Lower bounds from smaller clusters, for charges (+3, +2, −2, −1, −2) of masses (10, 3, 1.5, 1, 1)

Five point charges move in continuous three-dimensional space, with H = Σ pᵢ²/2mᵢ + Σᵢ<ⱼ qᵢqⱼ/rᵢⱼ and ħ = 1. Particles 1 to 5 have charges +3, +2, −2, −1, −2 and masses 10, 3, 1.5, 1, 1. E is the bottom of the spectrum, at zero total momentum. Labels such as 13 name groups of particles. Bound E by splitting H.

Bounds are rounded outwards (lower ones down, upper ones up). Gaps, and percentages of them, come from the printed numbers.

If H is split into pieces, E is at least the sum of their ground energies. An attraction −g/r with kinetic energy νk²/2, where the momentum k is conjugate to the separation, has the ground energy −g²/(2ν). An isolated pair has ν = 1/mᵢ + 1/mⱼ:
attracting pairs | g | ν | energy alone
13 | 6 | 23/30 | −23.48
14 | 3 | 1.1 | −45/11
15 | 6 | 1.1 | −16.36
23 | 4 | 1 | −8
24 | 2 | 4/3 | −1.5
25 | 4 | 4/3 | −6

Drop the repulsions (12, 34, 35, 45) and divide each particle's kinetic energy equally among its attractions. Rounded down, the pairs get ν₁₃ = 11/30; ν₁₄ = ν₁₅ = 8/15; ν₂₃ = 4/9; ν₂₄ = ν₂₅ = 11/18, so E ≥ −½[36/(11/30) + 9/(8/15) + 36/(8/15) + 16/(4/9) + 4/(11/18) + 16/(11/18)] ≥ −125.65. Better, particle 1 gives 0.68 to 13 and 0.32 to 15; 2 gives 0.95 to 23 and 0.05 to 25; 3 gives 0.84 to 13 and 0.16 to 23; 4 gives 0.6 to 14 and 0.4 to 24; 5 gives 0.6 to 15 and 0.4 to 25. Then ν₁₃ = 0.628; ν₁₄ = 0.6; ν₁₅ = 0.632; ν₂₃ = 0.4233; ν₂₄ = 0.4; ν₂₅ = 5/12, and E ≥ −½[36/0.628 + 9/0.6 + 36/0.632 + 16/0.4233 + 4/0.4 + 16/(5/12)] ≥ −107.75.

At zero total momentum p₁ can be eliminated, and any combination Σcₙpₙ with cⱼ − cᵢ = 1 (and c₁ = 0) is conjugate to the separation of i and j. A semidefinite program picks
k₁₃ = 0.302p₂ + p₃ + 0.159p₄ + 0.135p₅, ν₁₃ = 0.658
k₁₄ = 0.079p₂ + 0.034p₃ + p₄ + 0.039p₅, ν₁₄ = 0.715
k₁₅ = 0.215p₂ + 0.081p₃ + 0.11p₄ + p₅, ν₁₅ = 0.851
k₂₃ = −0.589p₂ + 0.411p₃ − 0.125p₄ − 0.132p₅, ν₂₃ = 0.571
k₂₄ = −0.176p₂ − 0.027p₃ + 0.824p₄ − 0.033p₅, ν₂₄ = 0.504
k₂₅ = −0.418p₂ − 0.074p₃ − 0.083p₄ + 0.582p₅, ν₂₅ = 0.658
To three decimals, Σνk² is 0.432p₂² + 0.765p₃² + 1.098p₄² + 1.097p₅² + 0.2p₂·p₃ + 0.2p₂·p₄ + 0.198p₂·p₅ + 0.2p₃·p₄ + 0.2p₃·p₅ + 0.199p₄·p₅, and twice the kinetic energy is 0.433p₂² + 0.767p₃² + 1.1p₄² + 1.1p₅² + 0.2p₂·p₃ + 0.2p₂·p₄ + 0.2p₂·p₅ + 0.2p₃·p₄ + 0.2p₃·p₅ + 0.2p₄·p₅. Unrounded, the latter minus the former is positive semidefinite. So E ≥ −½[36/0.658 + 9/0.715 + 36/0.851 + 16/0.571 + 4/0.504 + 16/0.658] ≥ −84.94.

A triple can also keep part of a repulsion. Each takes a positive part of the kinetic form, which fixes its three ν (rounded here, with their shares of the isolated values; the rest of each is spent in triples that lack that pair). Its energy is at least inf (hφ)/φ for its Hamiltonian h and any φ > 0 (Barta). Here log φ is a polynomial of 255 terms in compactified distances, and Bernstein expansions verify the infimum. With optimized shares:
134: potential −0.84/r₁₃ − 2.13/r₁₄ + 1.56/r₃₄, with ν₁₃ = 0.1017 (13%), ν₁₄ = 0.5853 (53%), ν₃₄ = 0.4534 (27%). Its pair 14 alone would have −3.876, and the triple is above −3.906.
135: potential −2.76/r₁₃ − 3.54/r₁₅ + 3.36/r₃₅, with ν₁₃ = 0.3285 (43%), ν₁₅ = 0.5265 (48%), ν₃₅ = 0.5005 (30%). Its pair 15 alone would have −11.90, and the triple is above −12.022.
145: potential −0.84/r₁₄ − 0.48/r₁₅ + 0.7/r₄₅, with ν₁₄ = 0.24024 (22%), ν₁₅ = 0.08361 (7.6%), ν₄₅ = 0.18559 (9.3%). Its pair 14 alone would have −1.469, and the triple is above −1.482.
234: potential −0.28/r₂₃ − 0.54/r₂₄ + 0.44/r₃₄, with ν₂₃ = 0.05864 (5.9%), ν₂₄ = 0.18536 (14%), ν₃₄ = 0.04451 (2.7%). Its pair 24 alone would have −0.787, and the triple is above −0.793.
235: potential −0.48/r₂₃ − 0.52/r₂₅ + 0.64/r₃₅, with ν₂₃ = 0.1056 (11%), ν₂₅ = 0.1240 (9.3%), ν₃₅ = 0.0007 (0.042%). Its pair 23 alone would have −1.091, and the triple is above −1.093.
245: potential −1.42/r₂₄ − 0.96/r₂₅ + 1.3/r₄₅, with ν₂₄ = 0.4520 (34%), ν₂₅ = 0.2237 (17%), ν₄₅ = 0.1018 (5.1%). Its pair 24 alone would have −2.231, and the triple is above −2.248.
123: potential −2.4/r₁₃ − 3.24/r₂₃ + 3.48/r₁₂, with ν₁₃ = 0.3293 (43%), ν₂₃ = 0.6001 (60%), ν₁₂ = 0.0481 (11%). Its pair 23 alone would have −8.747, and the triple is above −8.828.
124: potential −0.03/r₁₄ − 0.04/r₂₄, with ν₁₄ = 0.02314 (2.1%), ν₂₄ = 0.02857 (2.1%), ν₁₂ = 0.00029 (0.067%). Its pair 24 alone would have −0.0280, and the triple is above −0.0945.
125: potential −1.98/r₁₅ − 2.52/r₂₅ + 2.52/r₁₂, with ν₁₅ = 0.4427 (40%), ν₂₅ = 0.6355 (48%), ν₁₂ = 0.0253 (5.8%). Its pair 25 alone would have −4.996, and the triple is above −5.021.
So E ≥ −3.906 − 12.022 − 1.482 − 0.793 − 1.093 − 2.248 − 8.828 − 0.0945 − 5.021 ≥ −35.49.

From above, 300 correlated Gaussians give E ≤ −30.67, in ball arithmetic. Relative to that energy:
pieces | E ≥ | gap | seconds
pairs, equal shares | −125.65 | 310% | –
pairs, tuned shares | −107.75 | 251% | –
pairs, mixed momenta | −84.94 | 177% | 0.04
triples | −35.49 | 16% | 200
Thus −35.49 ≤ E ≤ −30.67, from the row for triples. Triples close 91% of the gap that pairs leave.

The rest is uncertified. The triples' own trial energies add up to −35.18, so up to about 6.4% of their gap comes from bounding them, and the rest from the splitting. With the repulsions dropped, the best triples would give about −81.8. In the Gaussian state the repulsion is 10.9 (12), 2.12 (34), 9.28 (35) and 1.93 (45), or 45% of the pairs' gap of 54.27. Each triple's mean in that state exceeds its bound. The last column is the loss, relative to |E|, of the best splitting without that triple and its copies.
triple | mean | excess, over all copies | loss without it
134 | −3.630 | 0.276 | 6.1%
135 | −11.005 | 1.017 | 27%
145 | −1.061 | 0.421 | 0.85%
234 | −0.405 | 0.388 | under 0.5%
235 | −0.273 | 0.820 | 1.7%
245 | −1.666 | 0.582 | 3.3%
123 | −8.236 | 0.592 | 30%
124 | −0.0572 | 0.0373 | under 0.5%
125 | −4.342 | 0.679 | 18%

The relaxations' optimal ⟨1/r⟩, beside the Gaussian state's:
pairs | coupling | pairs' optimum | triples' optimum | Gaussians
12 | +6 | dropped | 1.7 | 1.81
13 | −6 | 9.12 | 5.5 | 7.23
14 | −3 | 4.20 | 2.1 | 1.10
15 | −6 | 7.05 | 3.6 | 3.03
23 | −4 | 7.01 | 3.1 | 1.98
24 | −2 | 3.97 | 2.0 | 1.10
25 | −4 | 6.08 | 2.8 | 2.64
34 | +2 | dropped | 0.92 | 1.06
35 | +4 | dropped | 1.3 | 2.32
45 | +2 | dropped | 0.87 | 0.966